Hydrogen in a spherical cavity with a screening cloud: local-energy bounds

In atomic units, H = −½∇² − 1/r + 1 − (4/27)r² acts in the 3D continuum region r < 1.5, with ψ = 0 at r = 1.5. The terms after the first two are the potential of a uniform cloud of charge −1 that fills the ball. Bound E, the lowest level with ℓ = 2, from both sides. Levels are counted within that sector.

Bounds, including intermediate ones, are rounded outwards (lower ones down, upper ones up). Gaps and shortfalls come from the printed numbers.

The terms 1 − (4/27)r² are at least 2/3. Removing the wall at r = 1.5 lowers every level, to the Coulomb level n = 2 + 1 = 3, so E ≥ −1²/(2·3²) + 2/3 ≥ 0.6111. A share 0.087 of the kinetic energy holds −1/r above its level n = 3, −(1/18)/0.087. The other 0.913 sees the empty cavity, whose lowest level exceeds 7.381, so E ≥ 0.913·7.381 − (1/18)/0.087 + 2/3 ≥ 6.766. The tangent 1/r ≤ (19/32)/r² + 8/19 turns the empty cavity's Bessel order 5/2 into 9/4. That function's first positive zero exceeds 5.451, so E ≥ 5.451²/4.5 − 8/19 + 2/3 ≥ 6.848.

Put r = 1.5x and write the radial function as r² f(x). On 0 < x < 1,
  Hf = [−2x f″ − 12f′ − (6 − 9x + 3x³)f]/(9x).
The boundary condition is f(1) = 0. If f > 0 inside, E lies between the extremes of the local energy e = Hf/f (Barta). For e to stay finite, f needs f′(0) = −½f(0) (the cusp) and f″(1) = −6f′(1).

Degree 3 allows:
  f = (1 − x)(2 + x − 2x²) = 2 − x − 3x² + 2x³,
  f′ = −1 − 6x + 6x²,
  f″ = −6 + 12x,
  9x·Hf = 108x − 87x² − 45x³ + 21x⁴ + 9x⁵ − 6x⁶,
  e = (36 + 7x − 8x² − x³ + 2x⁴)/(6 + 3x − 6x²).
Expand both polynomials in x^j(1 − x)^(4 − j):
j | numerator | denominator | ratio
0 | 36 | 6 | 6.00
1 | 151 | 27 | 5.59
2 | 229 | 39 | 5.87
3 | 148 | 21 | 7.05
4 | 36 | 3 | 12.00
The denominators are positive, so f has no other zero and e is a weighted mean of the ratios. Rows 1 and 4 prove 5.59 ≤ E ≤ 12.00.

Degree 6 does better:
  f = (1 − x)(26 + 13x − 35x² − 20x³ + 35x⁴ − 10x⁵) = 26 − 13x − 48x² + 15x³ + 55x⁴ − 45x⁵ + 10x⁶,
  f′ = −13 − 96x + 45x² + 220x³ − 225x⁴ + 60x⁵,
  f″ = −96 + 90x + 660x² − 900x³ + 300x⁴,
  9x·Hf = 1656x − 549x² − 4560x³ + 4344x⁴ − 411x⁵ − 510x⁶ − 75x⁷ + 135x⁸ − 30x⁹,
  e = (552 + 369x − 1151x² + 297x³ + 160x⁴ − 10x⁵ − 35x⁶ + 10x⁷)/(78 + 39x − 105x² − 60x³ + 105x⁴ − 30x⁵).
Expand both polynomials in x^j(1 − x)^(7 − j):
j | numerator | denominator | ratio
0 | 552 | 78 | 7.077
1 | 4233 | 585 | 7.236
2 | 12655 | 1767 | 7.162
3 | 19397 | 2730 | 7.105
4 | 16538 | 2325 | 7.113
5 | 7869 | 1098 | 7.167
6 | 1936 | 270 | 7.170
7 | 192 | 27 | 7.111
Rows 0 and 1, rounded outwards, prove 7.076 ≤ E ≤ 7.236. Subdivision sharpens that to 7.076 ≤ E ≤ 7.166, with e least at x = 0.

The next level in the sector is Δ ≈ 10.8 higher. Polynomials fitted to flatten e about a numerical solution's energy, checked exactly, give:
degree | lower | upper | gap/Δ | seconds
5 | 6.93 | 7.33 | 0.037 | 0.01
7 | 7.134 | 7.148 | 0.0013 | 0.01
9 | 7.14115 | 7.14133 | 1.7e-5 | 0.02
11 | 7.1412388 | 7.1412402 | 1.3e-7 | 0.02

At E ≈ 7.141 the eigenfunction's series begins 1 − 0.5x − 1.87x² + 0.809x³ + 1.32x⁴ − 0.512x⁵, and f/26 begins 1 − 0.5x − 1.85x² + 0.577x³ + 2.12x⁴ − 1.73x⁵. The printed f of degree 6 has ⟨r⟩ ≈ 0.9626, against 0.9626 for the eigenfunction (both uncertified). Its bounds are 0.0083 Δ apart, while its mean energy is only 1.1e-7 Δ above E (from unrounded values). The comparison bounds fall short of the best upper bound by 0.60 Δ (free atom), 0.035 Δ (shared kinetic energy) and 0.027 Δ (inverse-square tangent).

The sector's lowest level of H + gr² is concave in g, with slope ⟨r²⟩. Local-energy bounds put it above 7.23822 at g = 0.1, above 7.04396 at g = −0.1 and below 7.14124 at g = 0. The two chords give 0.9698 ≤ ⟨r²⟩ ≤ 0.9728.